Spectral gap of a quantum graph with 14 vertices and 22 wires

The wires are AB, AC, AD, BE, CE, DM, FH, GH, GJ, HI, JK, KL of length 1; BD, BI, CF, EH, EL, FG, FL, GL, IK, JN of length 2. The Hamiltonian is −d²/dx², with ψ continuous and outgoing slopes that add up to zero at each vertex, so λ₁ = 0. Bound the gap λ₂. How far does it fall when a wire is cut at its midpoint?

Bounds are rounded outwards (lower ones down, upper ones up). Percentages and ratios come from the printed bounds.

Cutting DM or JN disconnects the graph, so rearrangement compares it only with an interval of the same length 32 (Nicaise): λ₂ ≥ π²/1024 ≥ 0.00963.

From above, take ψ linear on each wire, with A = 7, B = 6, C = 4, D = 10, E = 3, F = −2, G = −5, H = −2, I = −1, J = −7, K = −5, L = −3, M = 11, N = −10.

wire | ℓ | ∫ψ′² | ∫ψ | ∫ψ²
AB | 1 | 1 | 13/2 | 127/3
AC | 1 | 9 | 11/2 | 31
AD | 1 | 9 | 17/2 | 73
BD | 2 | 8 | 16 | 392/3
BE | 1 | 9 | 9/2 | 21
BI | 2 | 49/2 | 5 | 62/3
CE | 1 | 1 | 7/2 | 37/3
CF | 2 | 18 | 2 | 8
DM | 1 | 1 | 21/2 | 331/3
EH | 2 | 25/2 | 1 | 14/3
EL | 2 | 18 | 0 | 6
FG | 2 | 9/2 | −7 | 26
FH | 1 | 0 | −2 | 4
FL | 2 | 1/2 | −5 | 38/3
GH | 1 | 9 | −7/2 | 13
GJ | 1 | 4 | −6 | 109/3
GL | 2 | 2 | −8 | 98/3
HI | 1 | 1 | −3/2 | 7/3
IK | 2 | 8 | −6 | 62/3
JK | 1 | 4 | −6 | 109/3
JN | 2 | 9/2 | −17 | 146
KL | 1 | 4 | −4 | 49/3
all | 32 | 305/2 | −3 | 2419/3

With its mean removed, λ₂ ≤ (305/2)/(2419/3 − (−3)²/32) = 14640/77381 ≤ 0.1892.

On all such functions, ∫ψ′² − 0.18∫ψ² has the diagonal (2.82, 2.64, 2.26, 2.26, 2.64, 2.08, 2.64, 3.2, 1.7, 2.26, 2.26, 2.08, 0.94, 0.38) and the off-diagonals −1.03 for ℓ = 1 and −0.56 for ℓ = 2. Of its pivots 2.82, 2.26, 1.82, 1.34, 0.929, 1.66, 2.45, 0.942, −1.51, 2.22, 2.29, 4.32, 0.208, 0.048, one is negative, so these functions' gap exceeds 0.18. The rest of a general ψ vanishes at the vertices, adds its energy without a cross term, and costs at least π²/4. By Cauchy–Schwarz, 1/λ₂ ≤ 1/0.18 + 4/π², so λ₂ ≥ 0.1677. Dividing the wires into equal elements, the same two arguments give:

length | nodes | lower | upper | width/upper | time
1 | 24 | 0.1797 | 0.1831 | 1.9% | 3 ms
1/2 | 56 | 0.18021 | 0.18105 | 0.46% | 5 ms
1/4 | 120 | 0.18032 | 0.18054 | 0.12% | 10 ms
1/8 | 248 | 0.180354 | 0.180406 | 0.029% | 50 ms

On a wire of length ℓ, a solution of energy k² is fixed by its end values, which allows an exact count. The number of levels below k² is Σ⌊kℓ/π⌋ plus the number of negative Gaussian pivots of the vertex matrix with diagonal Σ cot kℓ and off-diagonals −1/sin kℓ.

Here every kℓ is below π, so only the pivots count.

k | pivots, A to N | count
0.42469 | 6.63, 5.29, 4.27, 3.11, 2.08, 3.78, 5.71, 1.86, −5.63, 4.99, 5.07, 9.28, 0.431, 3.6×10⁻⁵ | 1
0.4247 | 6.63, 5.29, 4.27, 3.11, 2.08, 3.78, 5.71, 1.86, −5.64, 4.98, 5.07, 9.28, 0.431, −0.00012 | 2

The count alone gives 0.1803615 ≤ λ₂ ≤ 0.1803701, and its lower bound is 19 times the first one.

A cut only removes a constraint, so it cannot raise λ₂. The same count is repeated for each wire that lies on a loop.

cut | trial ψ at its vertices | new λ₂ ≥ | new λ₂ ≤ | change of midpoint
BI | 6, −1 | 0.12824 | 0.12825 | −29%
CF | 4, −2 | 0.13683 | 0.13684 | −24%
EL | 3, −3 | 0.13763 | 0.13764 | −24%
EH | 3, −2 | 0.15621 | 0.15622 | −13%
BD | 6, 10 | 0.15961 | 0.15962 | −12%
IK | −1, −5 | 0.15488 | 0.15489 | −14%
AC | 7, 4 | 0.14076 | 0.14077 | −22%
AD | 7, 10 | 0.14503 | 0.14504 | −20%
BE | 6, 3 | 0.14851 | 0.14852 | −18%
FG | −2, −5 | 0.17219 | 0.17220 | −4.5%
GH | −5, −2 | 0.15722 | 0.15723 | −13%
GJ | −5, −7 | 0.14150 | 0.14151 | −22%
GL | −5, −3 | 0.17868 | 0.17869 | −0.93%
JK | −7, −5 | 0.15407 | 0.15408 | −15%
KL | −5, −3 | 0.16814 | 0.16815 | −6.8%
AB | 7, 6 | 0.17450 | 0.17451 | −3.2%
CE | 4, 3 | 0.17387 | 0.17389 | −3.6%
FL | −2, −3 | 0.17719 | 0.17720 | −1.8%
HI | −2, −1 | 0.17392 | 0.17393 | −3.6%
FH | −2, −2 | 0.18031 | 0.18032 | −0.03%

Among these, the largest fall is 29%, for BI.